Keeping one direction of a positive remainder for a Coulomb-plus-quartic potential in two dimensions

A particle in two dimensions has H = −∇² + V with V = 2r⁴ − 10/r (ħ²/2m = 1). E₀ is its lowest energy with angular momentum ℓ = 2. Compare V with a solvable potential, then improve that bound by the Cauchy–Schwarz inequality.

Bounds are rounded outwards (lower ones down, upper ones up). Percentages come from the rounded numbers as printed.

Writing ψ = r²e^(2iθ)f(r) makes f a radial function in 6 dimensions, with ∇²f = f″ + 5f′/r and weight r⁵.

With the Coulomb potential V₀ = −15/r, H₀ has levels eₙ = −225/(2n + 5)². It has φ = e^(−3r) at energy e₀ = −9 and a gap Δ = 216/49 above it. The remainder P = V − V₀ − 6 is nonnegative,
  r(V − V₀ − 6) = 2r⁵ − 6r + 5 = (r − 1)²(2r³ + 3r² + 4r + 5) + r⁴ ≥ 0
and dropping it gives E₀ ≥ −9 + 6 = −3.

Keep instead P ≥ |Pφ⟩⟨Pφ|/⟨P⟩ and H₀ ≥ e₀ + Δ(1 − |φ⟩⟨φ|). Their sum exceeds e₀ by at least the lower eigenvalue δ of a 2 × 2 matrix on the span of φ and Pφ, with trace Δ + ⟨P²⟩/⟨P⟩ and determinant Δ⟨P⟩. Averaging over the normalized φ², ⟨rⁿ⁺¹⟩/⟨rⁿ⟩ = (n + 6)/6, so ⟨1/r²⟩ = 9/5, ⟨1/r⟩ = 6/5, ⟨r³⟩ = 14/9, ⟨r⁴⟩ = 7/3 and ⟨r⁸⟩ = 5005/162. Then
  ⟨P⟩ = ⟨2r⁴ − 6 + 5/r⟩ = 14/3 − 6 + 6 = 14/3
  ⟨P²⟩ = ⟨4r⁸ − 24r⁴ + 20r³ + 36 − 60/r + 25/r²⟩ = 10010/81 − 56 + 280/9 + 36 − 72 + 45 = 8723/81
  trace = 216/49 + (8723/81)/(14/3) = 72725/2646 and determinant = 144/7
so E₀ ≥ −3 + δ = −3 + 72725/5292 − √((72725/5292)² − 144/7) > −2.23. From above, φ itself gives E₀ ≤ −3 + 14/3 = 5/3 < 1.67.

The state f = e^(−a²r²/2) has ⟨rⁿ⁺²⟩/⟨rⁿ⟩ = (n + 6)/(2a²) and ⟨r⟩ = 15√π/(16a), and kinetic energy 3a². So ⟨H⟩ = 3a² + 24/a⁴ − 15√π·a/4, which has a minimum near a = 1.85, and a = 2 gives E₀ ≤ 12 + 3/2 − 15√π/2 = 27/2 − 15√π/2 < 0.21.

So −2.23 ≤ E₀ ≤ 0.21, a gap of 23% of the kinetic energy (10.5). Numerically (uncertified) E₀ ≈ −0.108. On the same scale the lower bounds −3.00 and −2.23 miss it by 28% and 20%, and the upper bounds 1.67 and 0.21 by 17% and 3.0%. The projection recovers 27% of what dropping P lost. Temple's inequality can't use this φ and this gap, because ⟨P⟩ ≥ Δ.